Dicke model of 4 qubits

N = 4 qubits with Pauli matrices X, Y, Z couple to an untruncated mode through q = a + a† and y = ΣXᵢ/√N. In units of a's quantum,
H = a†a + 0.25ΣZᵢ + 0.3qy.
Enclose the ground energy E over all spin sectors, and ⟨q²⟩.

Bounds and percentage ranges are rounded outwards (lower ends down, upper ends up), and product states' energies are rounded up. Gaps and percentage errors come from the printed numbers.

With |A|² = A†A, a†a = |a − a†|²/4 + q²/4 − 1/2, so the commuting coordinates x = (q, y) have the potential xᵀKx/4, with K = [1, 0.6; 0.6, 0]. The qubits' splitting is Δ = 0.5. If their total spin were an oscillator (Holstein–Primakoff), the squared frequencies would be the eigenvalues of diag(1, 0.5)(K + diag(0, 0.5)), so z² − 1.25z + 0.07 = 0 and z ≈ 0.0588, 1.19. The unrounded roots estimate E as (Σ√z − 1.5)/2 − 1 ≈ −1.0831. A product state with ⟨X⟩ = 0, and each mode in its best Gaussian state, gives E ≤ −1.0000. Ritz's method on 405 permutation-symmetric states about it gives E ≤ −1.0730, a gain of C ≈ 0.0730.

From below, subtract |A|²/4 for one operator A on each mode and each qubit, as if the ground state were a Gaussian in x.
For a: A = (a − a†) + 0.95q + 0.43y. Its commutator leaves (0.95 − 1)/2 = −0.025.
For a qubit: A = −icY + 0.76(X − y/√4) + (0.29q + 0.61y)/√4. Its own X has the weight 0.76 + (0.61 − 0.76)/4 = 0.7225, so c = 0.5/0.7225 ≈ 0.69204 makes the commutator supply 0.25Z. In the sum over the group, Σ(X − y/√N)² = N − y² and its cross terms cancel, so the group costs 4(c² + 0.76²)/4 ≤ 1.0566.
Let W's rows be the linear forms in x that end each A. What is left of K is
K + diag(0, 0.76²) − WᵀW = [0.0134, 0.0146; 0.0146, 0.0206].
That is positive semidefinite, with the nonzero pivots 0.013, 0.0047, so E ≥ −0.025 − 1.0566 = −1.0816.

With more digits, and with parts of W left out:
restriction | lower bound | gap/C | time
no x in the mode's A (adiabatic) | −1.501 | 5.9 | 8 ms
W diagonal | −1.382 | 4.2 | 8 ms
no q in the qubits' A | −1.105 | 0.44 | 9 ms
no y in the mode's A | −1.200 | 1.7 | 8 ms
no restriction | −1.0746 | 0.022 | 8 ms
The oscillator estimate is too low by 11% to 14% of C.

Re-optimized squares give H + 0.05q² ≥ −1.0134 and H − 0.01q² ≥ −1.0882. Subtracting E ≤ −1.073 and dividing shows 1.192 ≤ ⟨q²⟩ ≤ 1.52 in the ground state, where a's vacuum has 1.

With one thing changed, and C taken afresh in each row:
change | product state's ⟨X⟩ | its energy | oscillator estimate | E | gap/C
mode–qubit couplings × 0.25 | 0 | −1.0000000 | −1.0038028 | [−1.0037923, −1.0037904] | 5.0e-4
× 0.5 | 0 | −1.000000 | −1.015912 | [−1.015710, −1.015675] | 0.0022
× 0.75 | 0 | −1.00000 | −1.03913 | [−1.03771, −1.03744] | 0.0072
× 1.5 | 0.787 | −1.118 | unstable | [−1.256, −1.229] | 0.24
× 2 | 0.938 | −1.613 | unstable | [−1.714, −1.648] | 1.9
each N × 4 | 0 | −4.00000 | −4.08308 | [−4.08036, −4.07957] | 0.0099
each N × 20 | 0 | −20.00000 | −20.08308 | [−20.08249, −20.08226] | 0.0028